A particle in a polyiamond of 17 triangles

·· ·· ▲A ▼B ▲C ·· ·· ··
▼D ▲E ▼F ▲G ▼H ▲I ▼J ▲K
·· ▼L ▲M ▼N ▲O ▼P ▲Q ··

These equilateral triangles of side 1 are joined along their common edges. Bound the lowest eigenvalue λ₁ of the continuum −∇² with hard walls. Which corners limit the accuracy?

Bounds are rounded outwards (lower ones down, upper ones up), and the tabulated levels μ are rounded down. Gaps come from the printed bounds.

The area is 17√3/4, so Faber–Krahn gives λ₁ ≥ 2.468. Along the three lattice directions, chord lengths ℓ are at most (4, 3, 3) in F, G and H; (3, 3, 3) in N; (4, 3, 2) in E and I. Each chord costs at least π²/ℓ², |∇ψ|² is 2/3 of the three squared derivatives' sum, and no triangle, listed or not, has a smaller Σ1/ℓ² than the first, so λ₁ ≥ (2π²/3)(1/16 + 1/9 + 1/9) ≥ 1.873.

Crouzeix–Raviart functions are linear on each triangle and match only at edge midpoints. Their lowest level μ obeys μu = 16u − 4s, where s sums u over the other edges of an edge's two triangles. By Collatz–Wielandt, the largest s/u for any positive u on the 19 inner edges bounds μ from below:

edge | u | s | s/u ≤
AB | 25 | 55 + 27 = 82 | 3.280
AF | 55 | 25 + 65 + 93 = 183 | 3.328
BC | 27 | 25 + 63 = 88 | 3.260
CH | 63 | 27 + 99 + 82 = 208 | 3.302
DE | 31 | 65 + 37 = 102 | 3.291
EF | 65 | 55 + 31 + 37 + 93 = 216 | 3.324
EL | 37 | 31 + 65 + 27 = 123 | 3.325
FG | 93 | 55 + 65 + 99 + 91 = 310 | 3.334
GH | 99 | 63 + 93 + 91 + 82 = 329 | 3.324
GN | 91 | 93 + 99 + 53 + 57 = 302 | 3.319
HI | 82 | 63 + 99 + 48 + 63 = 273 | 3.330
IJ | 48 | 82 + 63 + 15 = 160 | 3.334
IP | 63 | 82 + 48 + 46 + 33 = 209 | 3.318
JK | 15 | 48 | 3.200
LM | 27 | 37 + 53 = 90 | 3.334
MN | 53 | 91 + 27 + 57 = 175 | 3.302
NO | 57 | 91 + 53 + 46 = 190 | 3.334
OP | 46 | 63 + 57 + 33 = 153 | 3.327
PQ | 33 | 63 + 46 = 109 | 3.304

So μ ≥ 16 − 4×10/3 = 8/3, from FG, IJ, LM and NO. Liu's bound 1/λ₁ ≤ 1/μ + (0.1893h)² allows for what such functions miss on triangles of side h. With h = 1 it gives λ₁ ≥ 2.434. From above, take a continuous piecewise linear ψ with these values on the lattice with h = 1/2, where dots lie on the wall:

             ·   ·   ·
           ·   7   7   ·
 ·   ·   ·  11  16  12   ·   ·   ·
   ·   4  12  20  20  13   5   1   ·
     ·   8  16  20  17  10   ·   ·   ·
       ·   7  11  12   9   4   ·
         ·   ·   ·   ·   ·   ·   ·

With Σψ² = 3294 and Σψψ′ = 7991 over neighbouring pairs, λ₁ ≤ 32(9882 − 7991)/(9882 + 7991) ≤ 3.386. On finer meshes, the same two methods give:

h | edges | μ | lower | upper | gap/upper | time
1/2 | 89 | 2.987 | 2.909 | 3.381 | 14% | 7 ms
1/4 | 382 | 3.0805 | 3.059 | 3.205 | 4.6% | 10 ms
1/8 | 1580 | 3.112 | 3.106 | 3.153 | 1.5% | 30 ms
1/16 | 6424 | 3.123 | 3.121 | 3.138 | 0.54% | 0.2 s (also bounding λ₂ to λ₅)

The finest mesh also proves λ₂ ≥ ρ = 6.76. For a normalized trial state u of energy Λ < ρ and a field σ with div σ = −Λu, let η² = ∫|σ − ∇u|². Lehmann–Goerisch gives 1/λ₁ ≤ 1/Λ + ρη²/(Λ²(ρ − Λ)).

degree | triangles | η² | lower | upper Λ | gap/upper | time
2 | 68 | 0.024 | 3.103 | 3.148 | 1.4% | 10 ms
4 | 68 | 0.0049 | 3.1233 | 3.1325 | 0.29% | 20 ms
2 | 136, graded | 0.0047 | 3.1250 | 3.1338 | 0.28% | 20 ms
4 | 204, graded | 2.5×10⁻⁵ | 3.129353 | 3.1294002 | 0.0015% | 30 ms

At a corner of angle θ, ψ grows as r to the power 180°/θ. With degree 4 and no grading, the small triangles that touch singular corners hold these shares of η²:

corner shared by | angle | exponent | share
IJKPQ | 300° | 3/5 | 54.0%
CHIJ | 240° | 3/4 | 25.0%
ADEF | 240° | 3/4 | 20.3%
LM | 120° | 3/2 | 0.2%
BC | 120° | 3/2 | 0.2%
AB | 120° | 3/2 | 0.1%
JK | 120° | 3/2 | <0.1%

The rest of the mesh holds 0.2%.